The equation of state of the Hubbard model on the two-leg ladder

Spin-½ electrons move on an infinite one-dimensional lattice with sites A and B in each cell. Each cell's bonds, with the far end's cell offset in brackets, are of two types:
  α (legs): A–A(1), B–B(1), with t = 1
  β (rungs): A–B, with t = 2
Each site has three bonds.

  H = −Σ_bonds t T_ij + Σ_sites U d_i,

with T_ij = Σ_σ (c†_iσ c_jσ + h.c.), n_i = n_i↑ + n_i↓ and d_i = n_i↑ n_i↓. Here U = 2. Let e(n) be the ground-state energy per site at n electrons per site. What do bounds on it prove about the chemical potential, the charge gap at n = 1 and phase separation?

Bounds are rounded outwards (lower ones down, upper ones up), and the lines' intercepts down; a tiny safety margin can shift even round values. Percentages come from the printed numbers.

Lower bounds come from Anderson's argument. In a symmetry-averaged state equivalent terms have equal means, so one cell of H − μ Σ n_i has the same mean as any cluster operator h with the same total coefficient for each type of term. That mean is at least the lowest level of h over all particle numbers. All sites are equivalent. The coefficients are optimized on the sites A0 B0 A1 B1, and then on A0 B0 A1 B1 A2 B2 A3 B3, there with T_ij and S_i·S_j allowed on further pairs (S_i the spin at i), in 4 s a point. Sites are named by position, so B1 is site B of cell 1. Upper bounds are from matrix-product states of bond dimension up to 56. The gap between the two is given relative to the energy that the upper bound gains over uncorrelated sites, filled at random so as to minimize just the on-site terms.

At n = 1, with sites numbered from 1 as listed, the coefficients on four sites, at μ = 0.45, round to
  h = −2(T_13 + T_24)/2 − 2(T_12 + T_34)/2 + 4(d_1 + d_2 + d_3 + d_4)/4 − 0.9(n_1 + n_2 + n_3 + n_4)/4.
With 0, 1, 2, … electrons the lowest levels are about 0.00, −2.23, −4.235, −4.229, −4.241, −3.68, −3.14, −0.58, 2.20. The proved minimum gives e ≥ [−4.2409 + 0.45 × 2]/2 ≥ −1.671.

The table's other lower bounds, including all those on 8 sites, come from separate certificates that are not shown. Unless stated otherwise, what follows uses the better lower bound in each row. Each certificate holds at every density, as a line of slope μ below e(n).
n | lower bound, 4 sites | lower bound, 8 sites | upper bound | uncorrelated sites | gap | the better bound's line
1/6 | −0.667 | −0.659 | −0.641 | 0 | 2.8% | −0.025 − 3.804n
1/4 | −1.001 | −0.976 | −0.925 | 0 | 5.5% | −0.216 − 3.041n
1/2 | −1.893 | −1.601 | −1.529 | 0 | 4.7% | −0.821 − 1.561n
3/4 | −1.782 | −1.756 | −1.704 | 0 | 3.1% | −1.756
1 | −1.671 | −1.591 | −1.576 | 0 | 0.95% | −2.446 + 0.855n
7/6 | −1.412 | −1.369 | −1.349 | 0.333 | 1.2% | −2.951 + 1.356n
5/4 | −1.282 | −1.256 | −1.204 | 0.500 | 3.1% | −3.849 + 2.074n
Exactly, e(0) = 0 and e(2) = 2.

Since e is convex, its slopes on either side of n lie between those of any chords to a lower and a higher density. The best chords give:
  n = 1/6: μ ≥ (−0.659 − 0)/(1/6) ≥ −3.96 and μ ≤ (−0.925 + 0.659)/(1/12) ≤ −3.19
  n = 1/4: μ ≥ (−0.976 − 0)/0.25 ≥ −3.91 and μ ≤ (−1.529 + 0.976)/0.25 ≤ −2.21
  n = 1/2: μ ≥ (−1.601 + 0.925)/0.25 ≥ −2.71 and μ ≤ (−1.704 + 1.601)/0.25 ≤ −0.41
  n = 3/4: μ ≥ (−1.756 + 1.529)/0.25 ≥ −0.91 and μ ≤ (−1.576 + 1.756)/0.25 ≤ 0.72
  n = 1: μ ≥ (−1.591 + 1.704)/0.25 ≥ 0.45 and μ ≤ (−1.349 + 1.591)/(1/6) ≤ 1.46
  n = 7/6: μ ≥ (−1.369 + 1.576)/(1/6) ≥ 1.24 and μ ≤ (−1.204 + 1.369)/(1/12) ≤ 1.98
  n = 5/4: μ ≥ (−1.256 + 1.576)/0.25 ≥ 1.28 and μ ≤ (2 + 1.256)/0.75 ≤ 4.35
The charge gap at n = 1, the jump of the slope, is at most 1.46 − 0.45 = 1.01. Chords cannot show that it is positive.

If two densities coexist, e is linear between them. That rules out these pairs, and any that enclose them:
  1/6 and 1/2: mixed with weights 3/4 and 1/4, they have energy at least −0.895, but e(1/4) ≤ −0.925;
  1/4 and 3/4: mixed with weights 1/2 and 1/2, they have energy at least −1.366, but e(1/2) ≤ −1.529;
  1/2 and 1: mixed with weights 1/2 and 1/2, they have energy at least −1.596, but e(3/4) ≤ −1.704;
  3/4 and 7/6: mixed with weights 2/5 and 3/5, they have energy at least −1.524, but e(1) ≤ −1.576;
  7/6 and 2: mixed with weights 9/10 and 1/10, they have energy at least −1.033, but e(5/4) ≤ −1.204.

At a given μ the density minimizes e − μn. A line a + sn and a trial value Φ of e − μn then require a + (s − μ)n ≤ Φ.
  At μ = −2.5 the state with n = 1/4 reaches −0.300, so n ≥ (−0.300 + 0.025)/(−3.804 + 2.5) ≥ 0.21 and n ≤ (−0.300 + 0.821)/(−1.561 + 2.5) ≤ 0.56.
  At μ = −1.5 the state with n = 1/2 reaches −0.779, so n ≥ (−0.779 + 0.216)/(−3.041 + 1.5) ≥ 0.36 and n ≤ (−0.779 + 1.756)/(0 + 1.5) ≤ 0.66.
  At μ = −0.5 the state with n = 3/4 reaches −1.329, so n ≥ (−1.329 + 0.821)/(−1.561 + 0.5) ≥ 0.47 and n ≤ (−1.329 + 2.446)/(0.855 + 0.5) ≤ 0.83.
  At μ = 1 the state with n = 1 reaches −2.576, so n ≥ (−2.576 + 2.446)/(0.855 − 1) ≥ 0.89 and n ≤ (−2.576 + 2.951)/(1.356 − 1) ≤ 1.06.